BC₃²²⁺ as an irregular planar cluster: a lower bound from the local energy of a combination of Slater functions

An electron moves around these fixed nuclei, with positions (x, y, z) in bohr:
  1: charge 5 at (0.23, −0.01, 0)
  2: charge 6 at (0.04, 0.12, 0)
  3: charge 6 at (0.03, −0.12, 0)
  4: charge 6 at (−0.22, 0, 0)
E is the ground-state energy. In atomic units, without the constant repulsion between the nuclei, H = −∇²/2 + V, where V is the sum over the nuclei of −(charge)/(distance from the nucleus). Write Δ for ∇².
A variational calculation with many Gaussians gives E ≈ −91.68 (computed). The task is to prove a lower bound without a basis set.

Terms that are alike share a coefficient, and are written as sums:
  Σ is over all the nuclei
  Σ_A is over nucleus 1
  Σ_B is over nucleus 2
  Σ_C is over nucleus 3
  Σ_D is over nucleus 4
  Σ_K is over the pair (1, 2), 0.23 apart
  Σ_L is over the pair (1, 3), 0.23 apart
  Σ_M is over the pair (2, 3), 0.24 apart
  Σ_N is over the pair (2, 4), 0.29 apart
  Σ_O is over the pair (3, 4), 0.28 apart
Inside a sum, a is the electron's distance from the first nucleus and b from the second. So |∇a| = 1 and Δa = 2/a, and c = ∇a·∇b is the cosine of the angle between the directions to the two nuclei. Also r² = x² + y² + z².

For a positive function P, which may have cusps but no kink across a surface, the local energy of φ = P is
  W = Hφ/φ = V − ΔP/(2P).
For any state ψ, integration by parts gives ⟨ψ|H − W|ψ⟩ = ∫|∇ψ − ψ∇φ/φ|²/2 ≥ 0, so E ≥ inf W (Barta's inequality). If P is a linear combination of fixed functions, W ≥ a given bound is one linear constraint on the coefficients for each point, so the best bound comes from linear programs, and needs no integrals. Only a few constraints are active. Adding a multiple of f to P changes W at the rate ((V − W)f − Δf/2)/P. The sum of these rates, weighted by the active constraints' Lagrange multipliers, is the rate at which the best bound starts to change, so it gives the coefficient's sign. The exception is an f that outgrows P far away, as a negative coefficient would then make P negative. Limits are for ε → 0⁺. Where W diverges, the constraint is that its leading coefficient is not negative, and the rates are those of that coefficient. The rates use the printed coefficients. Multipliers and optimized values are only computed. The multipliers add up to 1, apart from those where W diverges, and negligible ones are left out. “Proved” means that P > 0 and W ≥ the bound were verified for all configurations by interval arithmetic on boxes, with 1/r as a coordinate far away, and with each pole bounded through its coefficient. Proved bounds are rounded down, and the gaps and their percentages come from the bounds and E as printed.

Far away, W tends to −k²/2 if P falls off as exp(−kr), so the bound can only approach E if k ≤ √(−2E) ≈ 13.5. Start with equal orbitals on all the nuclei, P = Σ(exp(−11a)). At a nucleus, W has a pole with coefficient 11/P minus the charge. For one nucleus of each kind:
  nucleus 1: P ≈ 1.168, coefficient 4.418
  nucleus 2: P ≈ 1.194, coefficient 3.213
  nucleus 3: P ≈ 1.200, coefficient 3.167
  nucleus 4: P ≈ 1.097, coefficient 4.027
No pole is negative, and E ≥ −129 is proved, which leaves a gap of 37 to the computed E. W is lowest at (0.05, 0, 0), 0.12 from nuclei 2 and 3, which is constraint (1).

Each new term comes from a scan of simple ones, with exponents and constants sized from the variational calculation. Every candidate in turn is added, with all the coefficients roughly optimized, and is set aside if that fails or makes them very large. One of the rest is picked by how close its bound comes to the computed E, with a penalty for a long formula. The other candidates shown are sampled afterwards, favouring those that gain, but leaving out any that beat it or nearly tie. Pairs of the candidates shown are tried too, though some may be skipped. A pair is kept only if it looks clearly better than those tried that include the term picked and have no tiny coefficient. The search also tries dropping a term that it added earlier. These tries are reported only when they are adopted.

Round 1. About 170 candidates are tried for a term βf, including these:
  f = Σ_B(exp(−20a)), Δf = Σ_B((400 − 40/a) exp(−20a)).
  f = Σ_D(exp(−20a)), Δf = Σ_D((400 − 40/a) exp(−20a)).
  f = Σ_O(ab exp(−10a − 10b)), Δf = Σ_O((2a/b + 2b/a − 20a(2 + c) − 20b(2 + c) + 2c + 200ab(1 + c)) exp(−10a − 10b)).
  f = exp(−20√(0.1 + r²)), Δf = (400r²/(0.1 + r²) + 20r²/((0.1 + r²)√(0.1 + r²)) − 60/√(0.1 + r²)) exp(−20√(0.1 + r²)).
  f = Σ_M((a − b)² exp(−5.5a − 5.5b)), Δf = Σ_M((4(a − b)/a − 11(a − b)²/a − 4(a − b)/b − 11(a − b)²/b + 4(1 − c) + 60.5(1 + c)(a − b)²) exp(−5.5a − 5.5b)).
With all the coefficients optimized again:
  f | rate at (1) | best β | bound
  Σ_B(exp(−20a)) | −6.9 | −0.27 | −126
  Σ_D(exp(−20a)) | −0.93 | no gain (meaning under about 1% of what is left to gain)
  Σ_O(ab exp(−10a − 10b)) | 0.031 | 210 | −124
  exp(−20√(0.1 + r²)) | 0.15 | 440 | −108
  Σ_M((a − b)² exp(−5.5a − 5.5b)) | −1.5 | −23 | −112
Keep exp(−20√(0.1 + r²)), so that P = Σ(exp(−11a)) + β exp(−20√(0.1 + r²)).
With β = 440, E ≥ −108 is proved, which leaves a gap of 16.
At the optimum, the active constraints are:
  (1) (0.136, −0.055, 0), 0.10 from nucleus 1: multiplier 0.88
  (2) (0.04, −0.09, 0), 0.032 from nucleus 3: multiplier 0.12

Round 2. About 170 candidates are tried for a term γf, including these:
  f = Σ_L((a² − b²) exp(−20a)), Δf = Σ_L((−120a + 40b²/a + 400a² − 400b² + 80bc) exp(−20a)).
  f = x exp(−11√(0.03 + r²))/(0.03 + r²), Δf = (−55x/((0.03 + r²)√(0.03 + r²)) − 10x/(0.03 + r²)² + 121r²x/(0.03 + r²)² + 55r²x/((0.03 + r²)²√(0.03 + r²)) + 8r²x/(0.03 + r²)³) exp(−11√(0.03 + r²)).
  f = Σ_M(exp(−10a − 10b)), Δf = Σ_M((−20/a − 20/b + 200 + 200c) exp(−10a − 10b)).
  f = Σ_K(b² exp(−11a)), Δf = Σ_K((6 − 22b²/a + 121b² − 44bc) exp(−11a)). It outgrows P far away, so γ ≥ 0.
  f = Σ_A(a³ exp(−11a)), Δf = Σ_A((12a − 88a² + 121a³) exp(−11a)). It outgrows P far away, so γ ≥ 0.
With all the coefficients optimized again:
  f | rates at (1), (2) | weighted sum | best γ | bound
  Σ_L((a² − b²) exp(−20a)) | 1.0, −0.018 | 0.88 | 5.5 | −105.3
  x exp(−11√(0.03 + r²))/(0.03 + r²) | 15, 2.5 | 14 | 0.31 | −104.5
  Σ_M(exp(−10a − 10b)) | 0.012, 12 | 1.5 | 0.66 | −107.6
  Σ_K(b² exp(−11a)) | −0.81, −0.57 | −0.78 | no gain
  Σ_A(a³ exp(−11a)) | −0.073, −0.085 | −0.074 | no gain
Keep x exp(−11√(0.03 + r²))/(0.03 + r²), so that P = Σ(exp(−11a)) + β exp(−20√(0.1 + r²)) + γx exp(−11√(0.03 + r²))/(0.03 + r²).
With γ = 0.3 and β = 400, E ≥ −104.6 is proved, which leaves a gap of 13.
At the optimum, the active constraints are:
  (1) (0.145, −0.076, 0), 0.11 from nucleus 1: multiplier 0.68
  (2) (−0.12, −0.01, 0), 0.10 from nucleus 4: multiplier 0.2
  (3) (0.037, −0.087, 0), 0.034 from nucleus 3: multiplier 0.12

Round 3. So far k = 11. Try other values in P = Σ(exp(−ka)) + β exp(−20√(0.1 + r²)) + γx exp(−k√(0.03 + r²))/(0.03 + r²), optimizing the coefficients for each:
  k = 9.7: −108.4
  k = 10: −106.7
  k = 11: −104.5
  k = 12: −107.5
  k = 13: −113.9
So k stays at 11.

Round 4. About 170 candidates are tried for a term δf, including these:
  f = Σ_K((b − a) exp(−11b)), Δf = Σ_K((−2/a + 2/b − 44 + 22a/b − 121a + 121b + 22c) exp(−11b)).
  f = Σ_O((a + b) exp(−5.5a − 5.5b)), Δf = Σ_O((2/a − 11(a + b)/a + 2/b − 11(a + b)/b − 22(1 + c) + 60.5(1 + c)(a + b)) exp(−5.5a − 5.5b)). It outgrows P far away, so δ ≥ 0.
  f = x² exp(−11√(0.03 + r²))/(0.03 + r²), Δf = (2/(0.03 + r²) − 77x²/((0.03 + r²)√(0.03 + r²)) − 14x²/(0.03 + r²)² + 121r²x²/(0.03 + r²)² + 55r²x²/((0.03 + r²)²√(0.03 + r²)) + 8r²x²/(0.03 + r²)³) exp(−11√(0.03 + r²)).
  f = Σ_L((a − b)² exp(−5.5a − 5.5b)), Δf = Σ_L((4(a − b)/a − 11(a − b)²/a − 4(a − b)/b − 11(a − b)²/b + 4(1 − c) + 60.5(1 + c)(a − b)²) exp(−5.5a − 5.5b)).
  f = Σ_C(a² exp(−30a)), Δf = Σ_C((6 − 180a + 900a²) exp(−30a)).
  f = Σ_L(exp(−11a)/(0.2 + b)), Δf = Σ_L((−22/(a(0.2 + b)) + 121/(0.2 + b) − 2/(b(0.2 + b)²) + 22c/(0.2 + b)² + 2/(0.2 + b)³) exp(−11a)).
  f = y² exp(−11√(0.03 + r²))/(0.03 + r²), Δf = (2/(0.03 + r²) − 77y²/((0.03 + r²)√(0.03 + r²)) − 14y²/(0.03 + r²)² + 121r²y²/(0.03 + r²)² + 55r²y²/((0.03 + r²)²√(0.03 + r²)) + 8r²y²/(0.03 + r²)³) exp(−11√(0.03 + r²)).
With all the coefficients optimized again:
  f | rates at (1), (2), (3) | weighted sum | best δ | bound
  Σ_K((b − a) exp(−11b)) | 0.73, 0.64, 0.46 | 0.68 | no gain
  Σ_O((a + b) exp(−5.5a − 5.5b)) | −0.34, 0.049, −2.6 | −0.53 | no gain
  x² exp(−11√(0.03 + r²))/(0.03 + r²) | 2.2, 4.9, −1.5 | 2.3 | 1.1 | −102.4
  Σ_L((a − b)² exp(−5.5a − 5.5b)) | −1.0, −0.035, 1.1 | −0.56 | −0.29 | −104.3
  Σ_C(a² exp(−30a)) | 0.018, −0.011, −0.15 | −0.0080 | no gain
  Σ_L(exp(−11a)/(0.2 + b)) | 51, −4.3, −6.2 | 33 | 0.017 | −104.2
  y² exp(−11√(0.03 + r²))/(0.03 + r²) | −0.27, −2.2, 0.36 | −0.58 | −1.2 | −104.0
Keep x² exp(−11√(0.03 + r²))/(0.03 + r²), so that P = Σ(exp(−11a)) + β exp(−20√(0.1 + r²)) + γx exp(−11√(0.03 + r²))/(0.03 + r²) + δx² exp(−11√(0.03 + r²))/(0.03 + r²).
With δ = 1, γ = 0.3 and β = 340, E ≥ −102.7 is proved, which leaves a gap of 11.
At the optimum, the active constraints are:
  (1) (0.021, −0.074, 0), 0.047 from nucleus 3: multiplier 0.44
  (2) (0.14, −0.09, 0), 0.11 from nucleus 3: multiplier 0.42
  (3) (−0.062, −0.028, 0), 0.13 from nucleus 3: multiplier 0.14

Round 5. About 170 candidates are tried for a term ηf, including these:
  f = Σ_M(exp(−5.5a − 5.5b)), Δf = Σ_M((−11/a − 11/b + 60.5(1 + c)) exp(−5.5a − 5.5b)).
  f = Σ_O((a − b) exp(−11a)), Δf = Σ_O((2/a − 2/b − 44 + 22b/a + 121a − 121b + 22c) exp(−11a)).
  f = Σ_K((a² − b²) exp(−20a)), Δf = Σ_K((−120a + 40b²/a + 400a² − 400b² + 80bc) exp(−20a)).
  f = Σ_O(exp(−8.8a − 2.2b)), Δf = Σ_O((−17.6/a − 4.4/b + 4.84(17 + 8c)) exp(−8.8a − 2.2b)).
With all the coefficients optimized again:
  f | rates at (1), (2), (3) | weighted sum | best η | bound
  Σ_M(exp(−5.5a − 5.5b)) | 7.8, 0.40, 2.7 | 4.0 | 2.4 | −99.1
  Σ_O((a − b) exp(−11a)) | −6.8, −1.5, 4.2 | −3.0 | −0.17 | −102.1
  Σ_K((a² − b²) exp(−20a)) | 0.033, 0.45, −0.0040 | 0.20 | 5.3 | −101.5
  Σ_O(exp(−8.8a − 2.2b)) | 17, −1.4, 5.1 | 7.6 | 0.064 | −102.0
Keep Σ_M(exp(−5.5a − 5.5b)), so that P = Σ(exp(−11a)) + β exp(−20√(0.1 + r²)) + γx exp(−11√(0.03 + r²))/(0.03 + r²) + δx² exp(−11√(0.03 + r²))/(0.03 + r²) + η Σ_M(exp(−5.5a − 5.5b)).
With η = 2.4, δ = 5, γ = −0.04 and β = 260, E ≥ −99.2 is proved, which leaves a gap of 7.5.
At the optimum, the active constraints are:
  (1) (0.165, −0.031, 0), 0.068 from nucleus 1: multiplier 0.57
  (2) (−0.012, −0.068, 0.027), 0.072 from nucleus 3: multiplier 0.43

Round 6. The term x exp(−11√(0.03 + r²))/(0.03 + r²) now adds little, as the others alone can reach −99.1.
Drop it, so that P = Σ(exp(−11a)) + β exp(−20√(0.1 + r²)) + δx² exp(−11√(0.03 + r²))/(0.03 + r²) + η Σ_M(exp(−5.5a − 5.5b)).
With η = 2.4, δ = 5 and β = 280, E ≥ −99.2 is proved, which leaves a gap of 7.5.
At the optimum, the active constraints are:
  (1) (0.165, −0.029, 0), 0.068 from nucleus 1: multiplier 0.57
  (2) (−0.015, −0.068, 0.018), 0.071 from nucleus 3: multiplier 0.43

Round 7. About 170 candidates are tried for a term γf, including these:
  f = Σ_K(ab exp(−5.5a − 5.5b)), Δf = Σ_K((2a/b + 2b/a − 11a(2 + c) − 11b(2 + c) + 2c + 60.5ab(1 + c)) exp(−5.5a − 5.5b)). It outgrows P far away, so γ ≥ 0.
  f = Σ_L((a² − b²) exp(−20a)).
  f = Σ_K(exp(−8.8a − 2.2b)), Δf = Σ_K((−17.6/a − 4.4/b + 4.84(17 + 8c)) exp(−8.8a − 2.2b)).
  f = Σ_L(ab exp(−15a − 15b)), Δf = Σ_L((2a/b + 2b/a − 30a(2 + c) − 30b(2 + c) + 2c + 450ab(1 + c)) exp(−15a − 15b)).
  f = Σ_O(b² exp(−11a)), Δf = Σ_O((6 − 22b²/a + 121b² − 44bc) exp(−11a)). It outgrows P far away, so γ ≥ 0.
With all the coefficients optimized again:
  f | rates at (1), (2) | weighted sum | best γ | bound
  Σ_K(ab exp(−5.5a − 5.5b)) | −0.24, −0.089 | −0.18 | no gain
  Σ_L((a² − b²) exp(−20a)) | 1.4, −0.0076 | 0.79 | 4.0 | −97.9
  Σ_K(exp(−8.8a − 2.2b)) | 12, −2.8 | 5.6 | 0.18 | −98.6
  Σ_L(ab exp(−15a − 15b)) | 0.021, 0.0028 | 0.013 | 160 | −98.0
  Σ_O(b² exp(−11a)) | −0.44, −1.4 | −0.85 | no gain
Keep Σ_L((a² − b²) exp(−20a)), so that P = Σ(exp(−11a)) + β exp(−20√(0.1 + r²)) + δx² exp(−11√(0.03 + r²))/(0.03 + r²) + η Σ_M(exp(−5.5a − 5.5b)) + γ Σ_L((a² − b²) exp(−20a)).
With γ = 4, η = 2.3, δ = 3.8 and β = 230, E ≥ −97.9 is proved, which leaves a gap of 6.2.

So far, P = Σ(exp(−11a)) + 230 exp(−20√(0.1 + r²)) + 3.8x² exp(−11√(0.03 + r²))/(0.03 + r²) + 2.3 Σ_M(exp(−5.5a − 5.5b)) + 4 Σ_L((a² − b²) exp(−20a))
gives E ≥ −97.9. The gap is 6.8% of the binding energy, −E.

The search went further. Those steps are left out, as each gained little or was not proved, but they did lead to a better bound. The best one proved is E ≥ −97.5, which leaves a gap of 5.8, and comes from
  P = Σ(exp(−11a)) + 240 exp(−20√(0.1 + r²)) + 3.9x² exp(−11√(0.03 + r²))/(0.03 + r²) + 2.2 Σ_M(exp(−5.5a − 5.5b)) + 4 Σ_L((a² − b²) exp(−20a)) − 0.25 Σ_N(exp(−2.2a − 8.8b)).